What the relaxed density matrices get wrong

Example 1: digermane, in 3-21G

Digermane (Ge₂H₆, SMILES [GeH3][GeH3], with its heavy atoms numbered from the left). Its nuclei are fixed at these points, in Å:
Ge1 0 1.182 0
Ge2 0 −1.182 0
H3 0.688 1.772 −1.192
H4 0.688 1.772 1.192
H5 −1.377 1.772 0
H6 −0.688 −1.772 −1.192
H7 −0.688 −1.772 1.192
H8 1.377 −1.772 0
We keep 14 electrons in 28 localized RHF/3-21G orbitals, and freeze 56 core electrons. Filled in Hartree–Fock: 1 = σ(Ge1–Ge2), 2 = σ(Ge1–H3), 3 = σ(Ge1–H4), 4 = σ(Ge1–H5), 5 = σ(Ge2–H6), 6 = σ(Ge2–H7), 7 = σ(Ge2–H8). Empty: 8 = σ*(Ge1–Ge2), 9 = σ*(Ge1–H3), 10 = σ*(Ge1–H4), 11 = σ*(Ge1–H5), 12 = σ*(Ge2–H6), 13 = σ*(Ge2–H7), 14 = σ*(Ge2–H8). Outer (empty, and beyond the valence shells): 15–18 = s, px, py, pz on Ge1; 19–22 = s, px, py, pz on Ge2; 23 = s on H3; 24 = s on H4; 25 = s on H5; 26 = s on H6; 27 = s on H7; 28 = s on H8.

H is the Hamiltonian in these orbitals, defined by its integrals rounded to doubles, and E₀ is its lowest singlet energy, in this finite basis and not the continuum. Energies are in millihartree, measured from the Hartree–Fock energy, rounded to −4134.10520 hartree. Hartree–Fock means the solution that our iterations reach, which need not be the lowest. Bounds are proved, rounding errors included, and other numbers are only computed. The bounds are rounded outwards, and the windows between them come from the printed numbers. A solve can stop short of its optimum, usually by under 0.1 millihartree, so two solves of the same program can differ slightly.

A lower bound L comes from a semidefinite program that writes H − L as a sum of squares, plus terms that vanish at this electron number and spin. The P, Q and G conditions supply the squares O†O in which O is a sum of terms a_p a_q (P), of terms a†_p a†_q (Q), or of terms a†_p a_q and a constant (G). The T2′ condition supplies (C + u)†(C + u) + (C + v)(C + v)†, whose three-body parts cancel. Here C is a sum of cubic terms a†_p a_q a_r, and u and v are sums of single annihilators. The T1 condition supplies C†C + CC† with C a sum of terms a_p a_q a_r. For a singlet, T1 and T2′ each split by the spin of C, into a doublet and a quartet part. The quartet part of T2′ has no u or v, so it is plain T2. The dual program minimizes the energy over one- and two-electron density matrices that give the vanishing terms a zero mean and no allowed square a negative one. No real state need have these relaxed density matrices. A square's mean is a quadratic form in its coefficients, so each condition says that this form's matrix has no negative eigenvalue. To write it, we normal-order the terms with respect to Hartree–Fock, and count distinct products of spin-orbital operators as orthonormal.

An upper bound comes from a trial state, for which we try two or more choices of orbitals and starting point, suggested by a rough solve with the whole T2′ doublet, and keep the most promising. Apart from the bound, we compute the state's second-order perturbation correction, from a random sample of its terms if there are too many to sum. After the rough solve, each solve starts near the trial state's density matrices or from an earlier solution, so a relaxed value that hardly affects the lower bound can stay too close to the trial state's.

A selected-CI trial state of about 1.5 million determinants in localized orbitals gives E₀ ≤ −146.5, and second-order perturbation theory would lower its energy by 0.68. In the tables of lower bounds, each row adds its own conditions to P, Q and G. T2′ there means its doublet part. Some rows restrict the index triples pqr of C, but not u and v. Occupied means filled in Hartree–Fock, and outer orbitals are the empty ones beyond the valence shells. Before the bound comes the lowest eigenvalue of the added matrix at the relaxed density matrices of P, Q and G, in thousandths. A negative eigenvalue is a violation, and any above −0.05 is shown as 0.
conditions | T2′ triples | lowest eigenvalue | E₀ ≥ | window
(a) P, Q and G alone | 0 | – | −195.2 | 48.7
(b) T1 | – | −12.3 | −178.3 | 31.8
(c) T2 quartet | – | −10.2 | −174.8 | 28.3
(d) T2′ with p occupied | 5488 | −33.4 | −164.7 | 18.2
(e) T2′ in full | 21952 | −37.4 | −148.5 | 2.0

To see how each relaxation gets below the truth, we compare its density matrices with the trial state's, which are themselves only approximate. Write H as its Hartree–Fock energy plus the Fock operator and the repulsion, both normal-ordered with respect to Hartree–Fock. The class (pq|rs) holds the repulsion's terms that move one electron from q to p and another from s to r, and their adjoints, where f is a filled spin orbital and e an empty one. These are their means.
part of H | trial state | (a) | (b) | (c) | (d) | (e)
Fock operator | 205.1 | 288.6 | 262.9 | 266.6 | 259.2 | 213.8
(fe|fe), double excitations | −284.7 | −381.8 | −348.8 | −341.4 | −320.3 | −289.8
(fe|ef), exchange between a hole and a particle | 32.0 | 57.1 | 47.5 | 45.8 | 44.2 | 33.1
(ff|ee), attraction between a hole and a particle | −199.6 | −594.9 | −465.9 | −470.7 | −316.2 | −210.8
(ff|ff), scattering of two holes | 53.5 | 225.8 | 177.5 | 170.2 | 93.4 | 56.5
(ee|ee), scattering of two particles | 54.7 | 224.4 | 163.2 | 168.1 | 97.9 | 57.7
(ff|fe), a hole making a particle–hole pair | −4.7 | −12.2 | −14.4 | −10.7 | −7.9 | −5.6
(ee|fe), a particle making a particle–hole pair | −3.0 | −2.2 | −0.2 | −2.5 | −14.9 | −3.4
total, before rounding | −146.5 | −195.2 | −178.2 | −174.7 | −164.7 | −148.5

The Fock operator charges for moving electrons. These are the changes in occupation from Hartree–Fock, in thousandths, for some of the orbitals.
orbital | trial state | (a) | (b) | (c) | (d) | (e)
1 σ(Ge1–Ge2) | −31 | −55 | −48 | −44 | −46 | −33
2 σ(Ge1–H3) | −31 | −44 | −40 | −42 | −41 | −33
8 σ*(Ge1–Ge2) | 22 | 37 | 32 | 33 | 38 | 24
9 σ*(Ge1–H3) | 26 | 37 | 32 | 34 | 33 | 27
15 outer s(Ge1) | 2.3 | 4.2 | 4.3 | 3.7 | 3.3 | 2.5
16 outer px(Ge1) | 3.8 | 6.2 | 6.6 | 5.7 | 5.0 | 4.1
23 outer s(H3) | 2.2 | 2.7 | 3.0 | 2.8 | 2.6 | 2.4

Next we sort the amplitudes ⟨a†_a↑ a†_b↓ a_j↓ a_i↑⟩ of the double excitations by their size in the trial state. The entries are the sums of their squares, in thousandths.
size (leaving out those under 0.0003) | number | trial state | (a) | (b) | (c) | (d) | (e)
over 0.03 | 7 | 57.0 | 83.4 | 68.7 | 67.1 | 65.2 | 57.6
0.01 to 0.03 | 48 | 8.24 | 13.9 | 12.5 | 12.6 | 11.2 | 8.56
0.003 to 0.01 | 628 | 21.8 | 88.4 | 45.6 | 45.6 | 32.4 | 23.2
0.001 to 0.003 | 1936 | 6.11 | 26.4 | 18.6 | 15.8 | 10.3 | 6.82
0.0003 to 0.001 | 4788 | 1.65 | 14.4 | 8.57 | 7.63 | 3.42 | 1.96

Last, in each class, some of the single means that P, Q and G get most wrong. Each is of a†_p↑ a†_r↓ a_s↓ a_q↑, normal-ordered and in thousandths, and comes after its coefficient (pq|rs) in H.

Double excitations:
p,q,r,s | (pq|rs) | trial state | (a) | (b) | (c) | (d) | (e)
1,8,1,8: σ(Ge1–Ge2), σ*(Ge1–Ge2), σ(Ge1–Ge2), σ*(Ge1–Ge2) | 70 | −66.4 | −86.3 | −75.8 | −76.3 | −73.0 | −66.9
1,11,1,14: σ(Ge1–Ge2), σ*(Ge1–H5), σ(Ge1–Ge2), σ*(Ge2–H8) | −7 | 7.0 | 17.8 | 12.2 | 14.1 | 8.9 | 7.2
1,12,1,13: σ(Ge1–Ge2), σ*(Ge2–H6), σ(Ge1–Ge2), σ*(Ge2–H7) | −6 | 4.4 | 15.3 | 8.3 | 8.5 | 6.7 | 4.7
1,12,7,13: σ(Ge1–Ge2), σ*(Ge2–H6), σ(Ge2–H8), σ*(Ge2–H7) | −7 | 5.5 | 28.2 | 13.4 | 13.2 | 7.7 | 5.9
5,8,6,8: σ(Ge2–H6), σ*(Ge1–Ge2), σ(Ge2–H7), σ*(Ge1–Ge2) | 5 | −3.5 | −15.0 | −6.7 | −8.1 | −5.0 | −3.7
5,14,6,8: σ(Ge2–H6), σ*(Ge2–H8), σ(Ge2–H7), σ*(Ge1–Ge2) | 6 | −4.6 | −23.7 | −11.3 | −13.0 | −6.4 | −4.9
6,13,6,13: σ(Ge2–H7), σ*(Ge2–H7), σ(Ge2–H7), σ*(Ge2–H7) | 120 | −93.6 | −112.5 | −102.4 | −101.1 | −99.8 | −94.1

Exchange between a hole and a particle:
p,q,r,s | (pq|rs) | trial state | (a) | (b) | (c) | (d) | (e)
1,8,14,4: σ(Ge1–Ge2), σ*(Ge1–Ge2), σ*(Ge2–H8), σ(Ge1–H5) | 6 | 0.7 | 2.2 | 1.4 | 1.3 | 1.7 | 0.7
2,8,14,4: σ(Ge1–H3), σ*(Ge1–Ge2), σ*(Ge2–H8), σ(Ge1–H5) | −1 | −0.2 | −1.3 | −0.6 | −0.5 | −0.4 | −0.2
2,13,14,4: σ(Ge1–H3), σ*(Ge2–H7), σ*(Ge2–H8), σ(Ge1–H5) | 1 | 0.1 | 1.4 | 0.6 | 0.3 | 0.2 | 0.1
5,12,13,6: σ(Ge2–H6), σ*(Ge2–H6), σ*(Ge2–H7), σ(Ge2–H7) | 7 | −1.0 | −2.1 | −1.3 | −1.6 | −1.8 | −1.1

Attraction between a hole and a particle:
p,q,r,s | (pq|rs) | trial state | (a) | (b) | (c) | (d) | (e)
1,1,8,8: σ(Ge1–Ge2), σ(Ge1–Ge2), σ*(Ge1–Ge2), σ*(Ge1–Ge2) | 360 | −6.0 | −13.8 | −10.1 | −11.5 | −11.9 | −6.5
1,1,14,14: σ(Ge1–Ge2), σ(Ge1–Ge2), σ*(Ge2–H8), σ*(Ge2–H8) | 278 | −0.9 | −8.5 | −5.3 | −5.6 | −2.2 | −1.1

Scattering of two holes:
p,q,r,s | (pq|rs) | trial state | (a) | (b) | (c) | (d) | (e)
1,1,1,1: σ(Ge1–Ge2), σ(Ge1–Ge2), σ(Ge1–Ge2), σ(Ge1–Ge2) | 452 | 7.8 | 20.2 | 16.5 | 14.4 | 12.1 | 8.0
1,1,2,2: σ(Ge1–Ge2), σ(Ge1–Ge2), σ(Ge1–H3), σ(Ge1–H3) | 259 | 1.1 | 9.3 | 7.6 | 6.9 | 3.3 | 1.4
4,4,7,7: σ(Ge1–H5), σ(Ge1–H5), σ(Ge2–H8), σ(Ge2–H8) | 139 | 0.3 | 8.5 | 6.1 | 7.3 | 1.6 | 0.5
5,5,7,7: σ(Ge2–H6), σ(Ge2–H6), σ(Ge2–H8), σ(Ge2–H8) | 268 | 1.1 | 8.8 | 6.9 | 6.1 | 2.8 | 1.3

Scattering of two particles:
p,q,r,s | (pq|rs) | trial state | (a) | (b) | (c) | (d) | (e)
8,8,8,8: σ*(Ge1–Ge2), σ*(Ge1–Ge2), σ*(Ge1–Ge2), σ*(Ge1–Ge2) | 324 | 5.7 | 13.0 | 9.2 | 9.1 | 9.2 | 6.0
8,8,11,11: σ*(Ge1–Ge2), σ*(Ge1–Ge2), σ*(Ge1–H5), σ*(Ge1–H5) | 264 | 0.5 | 6.9 | 2.9 | 3.5 | 1.7 | 0.6

A hole making a particle–hole pair:
p,q,r,s | (pq|rs) | trial state | (a) | (b) | (c) | (d) | (e)
1,1,2,13: σ(Ge1–Ge2), σ(Ge1–Ge2), σ(Ge1–H3), σ*(Ge2–H7) | −5 | 0.0 | 1.2 | 0.1 | 0.3 | 0.1 | 0.0
2,2,2,9: σ(Ge1–H3), σ(Ge1–H3), σ(Ge1–H3), σ*(Ge1–H3) | −95 | 1.0 | 2.0 | 1.5 | 1.6 | 1.4 | 1.1

A particle making a particle–hole pair:
p,q,r,s | (pq|rs) | trial state | (a) | (b) | (c) | (d) | (e)
4,14,13,9: σ(Ge1–H5), σ*(Ge2–H8), σ*(Ge2–H7), σ*(Ge1–H3) | 0 | 0.0 | 0.6 | 0.2 | 0.0 | 0.0 | 0.0

With P, Q and G alone, 12 of the 21 errors here that have a nonzero coefficient lower the energy. Over whole classes, that relaxation's errors are 83.5 in the Fock operator, −97.1 in the double excitations, 25.1 in the exchange, −395.3 + 172.3 + 169.7 = −53.3 in the attraction and scattering together, and −7.5 + 0.8 = −6.7 in the last two classes.

Example 2: methylgermane with its C–H5 bond stretched to 1.25 Å, in 6-31G

The definitions and methods carry over from above, with every symbol now referring to this example.

Methylgermane (CH₆Ge, SMILES C[GeH3]), with its C–H5 bond stretched from 1.09 to 1.25 Å. Its nuclei are fixed at these points, in Å:
C 0.023 −1.567 0
Ge −0.001 0.391 0
H3 0.536 −1.947 −0.88
H4 0.536 −1.947 0.88
H5 −1.14 −2.025 0
H6 1.382 0.954 0
H7 −0.704 0.928 1.204
H8 −0.704 0.928 −1.204
We keep 14 electrons in 33 localized RHF/6-31G orbitals, and freeze 30 core electrons. Filled in Hartree–Fock: 1 = σ(C–Ge), 2 = σ(C–H3), 3 = σ(C–H4), 4 = σ(C–H5), 5 = σ(Ge–H6), 6 = σ(Ge–H7), 7 = σ(Ge–H8). Empty: 8 = σ*(C–Ge), 9 = σ*(C–H3), 10 = σ*(C–H4), 11 = σ*(C–H5), 12 = σ*(Ge–H6), 13 = σ*(Ge–H7), 14 = σ*(Ge–H8). Outer (empty, and beyond the valence shells): 15–18 = s, px, py, pz on C; 19–27 = s, px, py, pz, dxy, dyz, dz², dxz, dx²−y² on Ge; 28 = s on H3; 29 = s on H4; 30 = s on H5; 31 = s on H6; 32 = s on H7; 33 = s on H8.

Energies are in millihartree, measured from the Hartree–Fock energy, rounded to −2116.33226 hartree.

A selected-CI trial state of about 1.5 million determinants in localized orbitals gives E₀ ≤ −189.7, and second-order perturbation theory would lower its energy by 1.2.
conditions | T2′ triples | lowest eigenvalue | E₀ ≥ | window
(a) P, Q and G alone | 0 | – | −244.3 | 54.6
(b) T2 quartet | – | −10.2 | −222.2 | 32.5
(c) T2′ with a repeated index | 3201 | −15.2 | −235.3 | 45.6
(d) T2′ with no outer index | 2744 | −27.4 | −221.0 | 31.3
(e) T2′ in full | 35937 | −34.7 | −192.3 | 2.6

part of H | trial state | (a) | (b) | (c) | (d) | (e)
Fock operator | 246.1 | 337.1 | 314.4 | 325.7 | 302.9 | 256.5
(fe|fe), double excitations | −370.3 | −481.3 | −437.3 | −463.7 | −435.7 | −377.3
(fe|ef), exchange between a hole and a particle | 54.4 | 82.8 | 70.7 | 78.8 | 70.0 | 56.0
(ff|ee), attraction between a hole and a particle | −239.3 | −682.1 | −535.7 | −530.5 | −423.5 | −251.9
(ff|ff), scattering of two holes | 62.1 | 256.7 | 190.9 | 183.7 | 139.3 | 65.6
(ee|ee), scattering of two particles | 66.8 | 258.8 | 190.1 | 187.3 | 141.6 | 70.2
(ff|fe), a hole making a particle–hole pair | −1.7 | −9.5 | −8.9 | −8.5 | −7.1 | −2.5
(ee|fe), a particle making a particle–hole pair | −8.0 | −6.7 | −6.5 | −8.1 | −8.4 | −8.8
total, before rounding | −189.8 | −244.2 | −222.2 | −235.3 | −220.9 | −192.2

These are the changes in occupation from Hartree–Fock, in thousandths, for some of the orbitals.
orbital | trial state | (a) | (b) | (c) | (d) | (e)
1 σ(C–Ge) | −37 | −58 | −50 | −55 | −55 | −39
2 σ(C–H3) | −29 | −40 | −38 | −39 | −35 | −31
4 σ(C–H5) | −40 | −51 | −50 | −52 | −48 | −42
5 σ(Ge–H6) | −29 | −42 | −40 | −41 | −36 | −31
8 σ*(C–Ge) | 29 | 44 | 41 | 43 | 36 | 31
9 σ*(C–H3) | 22 | 31 | 29 | 29 | 25 | 23
11 σ*(C–H5) | 34 | 43 | 42 | 43 | 38 | 35
12 σ*(Ge–H6) | 24 | 35 | 32 | 33 | 28 | 25
15 outer s(C) | 1.6 | 2.4 | 2.2 | 2.5 | 2.8 | 1.8
16 outer px(C) | 4.3 | 6.2 | 5.8 | 6.2 | 7.1 | 4.6
19 outer s(Ge) | 1.8 | 3.3 | 3.0 | 3.6 | 3.9 | 2.0
20 outer px(Ge) | 3.0 | 5.4 | 5.0 | 5.5 | 6.0 | 3.3
23 outer dxy(Ge) | 0.2 | 0.2 | 0.2 | 0.2 | 0.3 | 0.2
28 outer s(H3) | 2.8 | 3.8 | 3.7 | 3.7 | 4.2 | 2.9

Next we sort the amplitudes ⟨a†_a↑ a†_b↓ a_j↓ a_i↑⟩ of the double excitations by their size in the trial state.
size (leaving out those under 0.0003) | number | trial state | (a) | (b) | (c) | (d) | (e)
over 0.03 | 7 | 55.9 | 82.4 | 66.6 | 72.7 | 61.1 | 56.5
0.01 to 0.03 | 46 | 12.9 | 17.4 | 17.1 | 18.5 | 17.4 | 13.3
0.003 to 0.01 | 620 | 19.8 | 79.4 | 41.0 | 56.1 | 35.7 | 21.2
0.001 to 0.003 | 2045 | 5.74 | 27.1 | 15.4 | 22.7 | 16.5 | 6.47
0.0003 to 0.001 | 4969 | 1.63 | 14.1 | 7.05 | 10.2 | 9.15 | 1.96

Last, in each class, some of the single means that P, Q and G get most wrong.

Double excitations:
p,q,r,s | (pq|rs) | trial state | (a) | (b) | (c) | (d) | (e)
1,10,2,11: σ(C–Ge), σ*(C–H4), σ(C–H3), σ*(C–H5) | −10 | 6.0 | 29.8 | 16.0 | 23.4 | 9.3 | 6.5
1,11,3,9: σ(C–Ge), σ*(C–H5), σ(C–H4), σ*(C–H3) | −10 | 6.0 | 29.9 | 16.0 | 23.3 | 9.3 | 6.5
1,10,4,9: σ(C–Ge), σ*(C–H4), σ(C–H5), σ*(C–H3) | −10 | 5.7 | 29.4 | 14.9 | 22.6 | 8.4 | 6.1
1,14,5,13: σ(C–Ge), σ*(Ge–H8), σ(Ge–H6), σ*(Ge–H7) | −6 | 4.4 | 25.2 | 10.6 | 15.9 | 5.8 | 4.7
1,14,6,12: σ(C–Ge), σ*(Ge–H8), σ(Ge–H7), σ*(Ge–H6) | −6 | 4.4 | 25.1 | 10.5 | 15.9 | 5.8 | 4.7
2,11,3,8: σ(C–H3), σ*(C–H5), σ(C–H4), σ*(C–Ge) | −8 | 4.9 | 26.5 | 14.9 | 20.1 | 7.7 | 5.3
2,10,4,8: σ(C–H3), σ*(C–H4), σ(C–H5), σ*(C–Ge) | −8 | 4.7 | 25.2 | 13.7 | 19.8 | 7.0 | 5.1
5,12,5,12: σ(Ge–H6), σ*(Ge–H6), σ(Ge–H6), σ*(Ge–H6) | 120 | −90.5 | −110.5 | −98.9 | −101.5 | −94.7 | −91.0

Exchange between a hole and a particle:
p,q,r,s | (pq|rs) | trial state | (a) | (b) | (c) | (d) | (e)
1,8,12,4: σ(C–Ge), σ*(C–Ge), σ*(Ge–H6), σ(C–H5) | 13 | 1.2 | 3.1 | 1.9 | 2.5 | 1.7 | 1.2
2,13,12,4: σ(C–H3), σ*(Ge–H7), σ*(Ge–H6), σ(C–H5) | 3 | 0.2 | 2.4 | 0.4 | 0.8 | 0.4 | 0.2
2,13,14,3: σ(C–H3), σ*(Ge–H7), σ*(Ge–H8), σ(C–H4) | 3 | 0.2 | 2.2 | 0.4 | 0.6 | 0.4 | 0.2

Attraction between a hole and a particle:
p,q,r,s | (pq|rs) | trial state | (a) | (b) | (c) | (d) | (e)
5,5,8,8: σ(Ge–H6), σ(Ge–H6), σ*(C–Ge), σ*(C–Ge) | 282 | −0.7 | −9.2 | −5.5 | −5.9 | −3.1 | −0.8
6,6,8,8: σ(Ge–H7), σ(Ge–H7), σ*(C–Ge), σ*(C–Ge) | 282 | −0.7 | −9.1 | −5.5 | −5.9 | −3.0 | −0.8

Scattering of two holes:
p,q,r,s | (pq|rs) | trial state | (a) | (b) | (c) | (d) | (e)
1,1,1,1: σ(C–Ge), σ(C–Ge), σ(C–Ge), σ(C–Ge) | 561 | 8.9 | 18.3 | 14.3 | 15.4 | 12.7 | 9.2
1,1,5,5: σ(C–Ge), σ(C–Ge), σ(Ge–H6), σ(Ge–H6) | 263 | 0.9 | 9.5 | 7.0 | 6.6 | 4.4 | 1.1

Scattering of two particles:
p,q,r,s | (pq|rs) | trial state | (a) | (b) | (c) | (d) | (e)
8,8,8,8: σ*(C–Ge), σ*(C–Ge), σ*(C–Ge), σ*(C–Ge) | 413 | 7.4 | 14.9 | 11.3 | 13.5 | 10.0 | 7.7
8,8,12,12: σ*(C–Ge), σ*(C–Ge), σ*(Ge–H6), σ*(Ge–H6) | 294 | 0.6 | 7.4 | 4.0 | 4.5 | 2.0 | 0.7
8,8,14,14: σ*(C–Ge), σ*(C–Ge), σ*(Ge–H8), σ*(Ge–H8) | 294 | 0.6 | 7.2 | 3.9 | 4.5 | 2.0 | 0.7

A hole making a particle–hole pair:
p,q,r,s | (pq|rs) | trial state | (a) | (b) | (c) | (d) | (e)
1,1,4,11: σ(C–Ge), σ(C–Ge), σ(C–H5), σ*(C–H5) | 93 | −0.1 | −0.9 | −0.6 | −0.6 | −0.6 | −0.1
1,1,5,11: σ(C–Ge), σ(C–Ge), σ(Ge–H6), σ*(C–H5) | −6 | 0.0 | 0.9 | 0.3 | 0.2 | 0.1 | 0.1
5,5,5,12: σ(Ge–H6), σ(Ge–H6), σ(Ge–H6), σ*(Ge–H6) | −93 | 0.9 | 1.8 | 1.5 | 1.6 | 1.4 | 0.9
7,7,7,14: σ(Ge–H8), σ(Ge–H8), σ(Ge–H8), σ*(Ge–H8) | −93 | 0.9 | 1.8 | 1.5 | 1.6 | 1.4 | 0.9

A particle making a particle–hole pair:
p,q,r,s | (pq|rs) | trial state | (a) | (b) | (c) | (d) | (e)
3,10,14,10: σ(C–H4), σ*(C–H4), σ*(Ge–H8), σ*(C–H4) | 14 | 0.0 | 0.6 | 0.4 | 0.3 | 0.2 | 0.0
4,11,12,11: σ(C–H5), σ*(C–H5), σ*(Ge–H6), σ*(C–H5) | 17 | −0.2 | 0.7 | 0.3 | 0.2 | 0.1 | −0.2

With P, Q and G alone, 14 of the 24 errors here that have a nonzero coefficient lower the energy. Over whole classes, that relaxation's errors are 91.0 in the Fock operator, −111.0 in the double excitations, 28.4 in the exchange, −442.8 + 194.6 + 192.0 = −56.2 in the attraction and scattering together, and −7.8 + 1.3 = −6.5 in the last two classes.

Example 3: H₉⁻ on a cubic lattice with spacing 0.85 Å (singlet), in 6-31G

The definitions and methods carry over from above, with every symbol now referring to this example.

H₉⁻, on the sites (0,1,3), (1,0,1), (1,1,0), (1,1,1), (1,1,2), (1,1,3), (2,0,1), (2,1,1), (2,1,3) of a cubic lattice with spacing 0.85 Å. Its nuclei are fixed at these points, in Å:
H1 0.129 −0.779 1.332
H2 0.608 −0.217 −0.614
H3 −0.329 −0.52 −1.303
H4 −0.224 −0.333 −0.481
H5 −0.118 −0.146 0.341
H6 −0.012 0.042 1.164
H7 0.466 0.604 −0.783
H8 −0.365 0.488 −0.65
H9 −0.154 0.862 0.995
We keep all 10 electrons in 18 localized RHF/6-31G orbitals. Filled in Hartree–Fock: 1 = σ(H1–H6), 2 = σ(H2–H4–H5), 3 = σ(H2–H7–H8), 4 = s(H3) + s(H8), 5 = σ(H6–H9). Empty: 6 = σ*(H1–H6–H9), 7 = σ*(H2–H7), 8 = σ*(H3–H4–H5), 9 = s(H3) + s(H7) − s(H8). Outer (empty, and beyond the valence shells): 10 = s on H1; 11 = s on H2; 12 = s on H3; 13 = s on H4; 14 = s on H5; 15 = s on H6; 16 = s on H7; 17 = s on H8; 18 = s on H9.

Energies are in millihartree, measured from the Hartree–Fock energy, rounded to −4.22963 hartree.

A selected-CI trial state of about 1.2 million determinants in natural orbitals gives E₀ ≤ −175.3, and second-order perturbation theory would lower its energy by 0.27.
conditions | T2′ triples | lowest eigenvalue | E₀ ≥ | window
(a) P, Q and G alone | 0 | – | −240.4 | 65.1
(b) T2 quartet | – | −19.2 | −217.2 | 41.9
(c) T2′ with q and r occupied | 450 | −16.9 | −233.3 | 58.0
(d) T2′ with at most one outer index | 2916 | −48.4 | −188.9 | 13.6
(e) T2′ in full | 5832 | −53.4 | −180.0 | 4.7

part of H | trial state | (a) | (b) | (c) | (d) | (e)
Fock operator | 339.7 | 488.3 | 472.0 | 512.6 | 407.8 | 379.0
(fe|fe), double excitations | −282.5 | −338.3 | −309.3 | −301.6 | −288.1 | −278.0
(fe|ef), exchange between a hole and a particle | 62.5 | 94.8 | 85.7 | 93.3 | 73.1 | 67.9
(ff|ee), attraction between a hole and a particle | −550.5 | −953.9 | −882.3 | −983.0 | −690.5 | −624.2
(ff|ff), scattering of two holes | 149.0 | 284.2 | 254.8 | 284.8 | 187.2 | 166.7
(ee|ee), scattering of two particles | 150.9 | 292.4 | 260.2 | 293.5 | 191.7 | 170.3
(ff|fe), a hole making a particle–hole pair | −23.6 | −60.9 | −55.8 | −68.7 | −38.1 | −34.0
(ee|fe), a particle making a particle–hole pair | −20.7 | −46.9 | −42.5 | −64.2 | −31.8 | −28.0
total, before rounding | −175.3 | −240.2 | −217.1 | −233.1 | −188.8 | −180.2
A total can fall slightly below its proved lower bound, as the relaxed density matrices aren't fully converged.

These are the changes in occupation from Hartree–Fock, in thousandths, for some of the orbitals.
orbital | trial state | (a) | (b) | (c) | (d) | (e)
1 σ(H1–H6) | −114 | −227 | −211 | −253 | −167 | −152
2 σ(H2–H4–H5) | −131 | −212 | −201 | −233 | −169 | −154
3 σ(H2–H7–H8) | −48 | −81 | −80 | −84 | −58 | −57
4 s(H3) + s(H8) | −284 | −377 | −378 | −423 | −339 | −312
5 σ(H6–H9) | −112 | −116 | −121 | −115 | −116 | −116
6 σ*(H1–H6–H9) | 45 | 63 | 61 | 67 | 51 | 49
7 σ*(H2–H7) | 229 | 350 | 342 | 389 | 285 | 268
8 σ*(H3–H4–H5) | 37 | 50 | 50 | 53 | 41 | 40
9 s(H3) + s(H7) − s(H8) | 298 | 426 | 418 | 469 | 363 | 342
10 outer s(H1) | 10 | 13 | 13 | 13 | 13 | 11

Next we sort the amplitudes ⟨a†_a↑ a†_b↓ a_j↓ a_i↑⟩ of the double excitations by their size in the trial state.
size (leaving out those under 0.0003) | number | trial state | (a) | (b) | (c) | (d) | (e)
over 0.03 | 48 | 135 | 114 | 105 | 92.3 | 122 | 120
0.01 to 0.03 | 182 | 52.7 | 50.1 | 44.5 | 40.8 | 48.5 | 47.4
0.003 to 0.01 | 800 | 24.3 | 31.3 | 26.2 | 24.3 | 24.1 | 22.8
0.001 to 0.003 | 1127 | 3.85 | 8.89 | 6.53 | 6.40 | 4.45 | 3.83
0.0003 to 0.001 | 1332 | 0.54 | 4.0 | 2.1 | 2.0 | 0.82 | 0.59

Last, in each class, some of the single means that P, Q and G get most wrong.

Double excitations:
p,q,r,s | (pq|rs) | trial state | (a) | (b) | (c) | (d) | (e)
1,6,1,6: σ(H1–H6), σ*(H1–H6–H9), σ(H1–H6), σ*(H1–H6–H9) | 115 | −63.2 | −85.0 | −71.3 | −75.5 | −62.6 | −62.4
2,8,2,8: σ(H2–H4–H5), σ*(H3–H4–H5), σ(H2–H4–H5), σ*(H3–H4–H5) | 129 | −47.5 | −77.2 | −63.0 | −64.7 | −48.6 | −47.7
2,9,4,9: σ(H2–H4–H5), [s(H3) + s(H7) − s(H8)], [s(H3) + s(H8)], [s(H3) + s(H7) − s(H8)] | 20 | 61.7 | 42.3 | 46.7 | 40.1 | 57.4 | 57.5
4,7,4,7: [s(H3) + s(H8)], σ*(H2–H7), [s(H3) + s(H8)], σ*(H2–H7) | 18 | −73.7 | −50.7 | −53.9 | −50.4 | −69.8 | −69.3
4,7,4,9: [s(H3) + s(H8)], σ*(H2–H7), [s(H3) + s(H8)], [s(H3) + s(H7) − s(H8)] | 14 | −89.3 | −65.1 | −70.3 | −61.5 | −83.1 | −82.8
6,5,6,5: σ*(H1–H6–H9), σ(H6–H9), σ*(H1–H6–H9), σ(H6–H9) | 84 | −36.9 | −67.1 | −53.0 | −60.3 | −41.9 | −39.6

Exchange between a hole and a particle:
p,q,r,s | (pq|rs) | trial state | (a) | (b) | (c) | (d) | (e)
1,9,9,2: σ(H1–H6), [s(H3) + s(H7) − s(H8)], [s(H3) + s(H7) − s(H8)], σ(H2–H4–H5) | −5 | −1.3 | −16.1 | −12.9 | −19.6 | −6.5 | −5.1
2,9,9,2: σ(H2–H4–H5), [s(H3) + s(H7) − s(H8)], [s(H3) + s(H7) − s(H8)], σ(H2–H4–H5) | 12 | 1.8 | 14.7 | 12.6 | 17.8 | 6.1 | 5.1
4,7,7,4: [s(H3) + s(H8)], σ*(H2–H7), σ*(H2–H7), [s(H3) + s(H8)] | 18 | 1.0 | 14.7 | 12.7 | 20.9 | 4.9 | 3.8

Attraction between a hole and a particle:
p,q,r,s | (pq|rs) | trial state | (a) | (b) | (c) | (d) | (e)
1,1,9,9: σ(H1–H6), σ(H1–H6), [s(H3) + s(H7) − s(H8)], [s(H3) + s(H7) − s(H8)] | 252 | −18.0 | −32.6 | −31.3 | −34.6 | −24.3 | −22.0
9,9,4,4: [s(H3) + s(H7) − s(H8)], [s(H3) + s(H7) − s(H8)], [s(H3) + s(H8)], [s(H3) + s(H8)] | 424 | −74.3 | −92.2 | −90.9 | −97.9 | −83.9 | −78.5

Scattering of two holes:
p,q,r,s | (pq|rs) | trial state | (a) | (b) | (c) | (d) | (e)
1,1,1,1: σ(H1–H6), σ(H1–H6), σ(H1–H6), σ(H1–H6) | 547 | 20.8 | 33.2 | 28.2 | 30.0 | 23.7 | 22.4
2,2,2,2: σ(H2–H4–H5), σ(H2–H4–H5), σ(H2–H4–H5), σ(H2–H4–H5) | 637 | 16.8 | 28.7 | 25.2 | 27.7 | 20.0 | 18.1
4,4,1,1: [s(H3) + s(H8)], [s(H3) + s(H8)], σ(H1–H6), σ(H1–H6) | 225 | 19.6 | 40.8 | 36.5 | 45.6 | 28.2 | 24.0
5,5,1,1: σ(H6–H9), σ(H6–H9), σ(H1–H6), σ(H1–H6) | 335 | 4.1 | 20.7 | 15.6 | 22.2 | 8.5 | 7.1

Scattering of two particles:
p,q,r,s | (pq|rs) | trial state | (a) | (b) | (c) | (d) | (e)
7,7,7,7: σ*(H2–H7), σ*(H2–H7), σ*(H2–H7), σ*(H2–H7) | 539 | 45.0 | 60.0 | 60.4 | 61.5 | 52.4 | 49.4
7,7,9,9: σ*(H2–H7), σ*(H2–H7), [s(H3) + s(H7) − s(H8)], [s(H3) + s(H7) − s(H8)] | 388 | 50.1 | 63.8 | 67.7 | 71.8 | 59.0 | 55.2
9,9,9,9 | 559 | 70.7 | 82.8 | 83.1 | 84.6 | 79.6 | 75.0

A hole making a particle–hole pair:
p,q,r,s | (pq|rs) | trial state | (a) | (b) | (c) | (d) | (e)
1,4,9,4: σ(H1–H6), [s(H3) + s(H8)], [s(H3) + s(H7) − s(H8)], [s(H3) + s(H8)] | 13 | 15.8 | 0.9 | −0.2 | −4.2 | 8.5 | 11.1
2,4,9,4: σ(H2–H4–H5), [s(H3) + s(H8)], [s(H3) + s(H7) − s(H8)], [s(H3) + s(H8)] | 12 | −6.7 | 9.8 | 7.6 | 13.3 | 0.0 | −3.3

A particle making a particle–hole pair:
p,q,r,s | (pq|rs) | trial state | (a) | (b) | (c) | (d) | (e)
2,7,7,7: σ(H2–H4–H5), σ*(H2–H7), σ*(H2–H7), σ*(H2–H7) | 50 | 0.5 | −12.6 | −10.2 | −15.1 | −3.8 | −2.1
4,9,7,9: [s(H3) + s(H8)], [s(H3) + s(H7) − s(H8)], σ*(H2–H7), [s(H3) + s(H7) − s(H8)] | 16 | −3.0 | 17.2 | 13.7 | 19.7 | 3.1 | 0.1
4,9,9,9: [s(H3) + s(H8)], [s(H3) + s(H7) − s(H8)], [s(H3) + s(H7) − s(H8)], [s(H3) + s(H7) − s(H8)] | −68 | −0.2 | 19.2 | 16.8 | 23.1 | 7.7 | 4.5
7,2,7,9: σ*(H2–H7), σ(H2–H4–H5), σ*(H2–H7), [s(H3) + s(H7) − s(H8)] | −9 | −0.6 | −16.0 | −12.4 | −18.2 | −4.8 | −2.9

With P, Q and G alone, 9 of the 24 errors here that have a nonzero coefficient lower the energy. Over whole classes, that relaxation's errors are 148.6 in the Fock operator, −55.8 in the double excitations, 32.3 in the exchange, −403.4 + 135.2 + 141.5 = −126.7 in the attraction and scattering together, and −37.3 − 26.2 = −63.5 in the last two classes.